Moments of a positive wave function for a hindered plane rotor

(a) A plane rotor has H = −d²/dθ² + V with V = −(1/2) cos 2θ, on 2π-periodic functions and in units of its rotational constant. E₀ is its lowest energy among states odd in θ. Enclose E₀ by the method of Handy and Bessis, with no trial state.
(b) As in (a), with V = −8 cos 2θ.

Bounds are rounded outwards (lower ones down, upper ones up). Gaps and percentages come from the rounded numbers as printed.

(a) Writing ψ = f(θ) sin θ turns H into −∇² + V on f, where ∇²f = f″ + 2f′ cot θ, with weight sin²θ, and V gains the constant 1. With c = cos θ ∈ [−1, 1] and the constant 1 included, V = 3/2 − c².

The lowest eigenfunction f is positive, so μₙ = (c²ⁿ, f) are moments of a positive measure; set μ₀ = 1. Moving H onto the test function gives Eμₙ = (Hc²ⁿ, f), which fixes each next moment.

Eμ₀ = 3μ₀/2 − μ₁ gives μ₁ = (3 − 2E)/2. As 1 − c² ≥ 0, μ₀ − μ₁ ≥ 0, that is E ≥ 0.5. As c² ≥ 0, μ₁ ≥ 0, that is E ≤ 1.5.

Eμ₁ = −2μ₀ + 19μ₁/2 − μ₂ gives μ₂ = (4E² − 44E + 49)/4. As c²(1 − c²) ≥ 0, μ₁ − μ₂ ≥ 0, that is −4E² + 40E − 43 ≥ 0. Its real zeros are near 1.22508 and 8.77. It is negative on [0.5, 1.225], so E₀ > 1.225. By Cauchy–Schwarz, μ₀μ₂ − μ₁² ≥ 0, that is E ≤ 1.25.

Eμ₂ = −12μ₁ + 51μ₂/2 − μ₃ gives μ₃ = (−8E³ + 292E² − 2246E + 2355)/8. By Cauchy–Schwarz with weight 1 − c², (μ₀ − μ₁)(μ₂ − μ₃) − (μ₁ − μ₂)² ≥ 0, that is −32E³ + 332E² − 404E + 51 ≥ 0. Its real zeros are near 0.143, 1.241796 and 8.99. It is negative on [1.225, 1.2417], so E₀ > 1.2417. By Cauchy–Schwarz with weight c², μ₁μ₃ − μ₂² ≥ 0, that is −32E³ + 380E² − 892E + 583 ≥ 0. Its real zeros are near 1.242028, 1.63 and 9.00. It is negative on [1.2421, 1.25], so E₀ < 1.2421.

So 1.24170 ≤ E₀ ≤ 1.24210, a gap of 0.023% of the height above the bottom of the well (1.74). Numerically (uncertified) E₀ ≈ 1.241941. On the same scale the lower bounds 0.50000, 1.22500 and 1.24170 miss it by 43%, 0.97% and 0.014%, and the upper bounds 1.50000, 1.25000 and 1.24210 by 15%, 0.46% and 0.0091%.

(b) With c = cos θ ∈ [−1, 1] and the constant 1 included, V = 9 − 16c².

Eμ₀ = 9μ₀ − 16μ₁ gives μ₁ = (9 − E)/16. As 1 − c² ≥ 0, μ₀ − μ₁ ≥ 0, that is E ≥ −7. As c² ≥ 0, μ₁ ≥ 0, that is E ≤ 9.

Eμ₁ = −2μ₀ + 17μ₁ − 16μ₂ gives μ₂ = (E² − 26E + 121)/256. As c²(1 − c²) ≥ 0, μ₁ − μ₂ ≥ 0, that is −E² + 10E + 23 ≥ 0. Its real zeros are near −1.928 and 11.9. It is negative on [−7, −2], so E₀ > −2. By Cauchy–Schwarz, μ₀μ₂ − μ₁² ≥ 0, that is E ≤ 5.

Eμ₂ = −12μ₁ + 33μ₂ − 16μ₃ gives μ₃ = (−E³ + 59E² − 787E + 2265)/4096. By Cauchy–Schwarz with weight 1 − c², (μ₀ − μ₁)(μ₂ − μ₃) − (μ₁ − μ₂)² ≥ 0, that is −E³ + E² + 113E − 177 ≥ 0. Its real zeros are near −10.9, 1.5792 and 10.3. It is negative on [−2, 1.57], so E₀ > 1.57. By Cauchy–Schwarz with weight c², μ₁μ₃ − μ₂² ≥ 0, that is −E³ + 25E² − 191E + 359 ≥ 0. Its real zero is near 2.7766. It is negative on [2.78, 5], so E₀ < 2.78.

Eμ₃ = −30μ₂ + 57μ₃ − 16μ₄ gives μ₄ = (E⁴ − 116E³ + 3670E² − 34644E + 71025)/65536. By Cauchy–Schwarz with weight c² − c⁴, (μ₁ − μ₂)(μ₃ − μ₄) − (μ₂ − μ₃)² ≥ 0, that is −3E⁵ + 139E⁴ − 1806E³ + 3334E² + 50433E − 113537 ≥ 0. Its real zeros are near −4.79, 2.25834, 10.5, 13.4 and 25.0. It is negative on [1.57, 2.258], so E₀ > 2.258. By Cauchy–Schwarz with weight c⁴, μ₂μ₄ − μ₃² ≥ 0, that is −E⁵ + 73E⁴ − 1946E³ + 22050E² − 103061E + 144325 ≥ 0. Its real zeros are near 2.37895, 7.83 and 10.5. It is negative on [2.379, 2.78], so E₀ < 2.379.

Eμ₄ = −56μ₃ + 89μ₄ − 16μ₅ gives μ₅ = (−E⁵ + 205E⁴ − 13098E³ + 308410E² − 2449189E + 4291785)/1048576. As c⁴(1 − c²)³ ≥ 0, μ₂ − 3μ₃ + 3μ₄ − μ₅ ≥ 0, that is E⁵ − 157E⁴ + 8298E³ − 173466E² + 1284197E − 2126489 ≥ 0. Its real zeros are near 2.28993, 10.7, 26.1, 46.8 and 71.2. It is negative on [2.258, 2.289], so E₀ > 2.289. As c⁶(1 − c²)² ≥ 0, μ₃ − 2μ₄ + μ₅ ≥ 0, that is −E⁵ + 173E⁴ − 9642E³ + 206074E² − 1542053E + 2598825 ≥ 0. Its real zeros are near 2.34051, 10.7, 25.0, 47.6 and 87.4. It is negative on [2.341, 2.379], so E₀ < 2.341.

So 2.289 ≤ E₀ ≤ 2.341, a gap of 0.50% of the height above the bottom of the well (10.3). Numerically (uncertified) E₀ ≈ 2.3180. On the same scale the lower bounds −7.000, −2.000, 1.570, 2.258 and 2.289 miss it by 90%, 42%, 7.3%, 0.58% and 0.28%, and the upper bounds 9.000, 5.000, 2.780, 2.379 and 2.341 by 65%, 26%, 4.5%, 0.59% and 0.22%.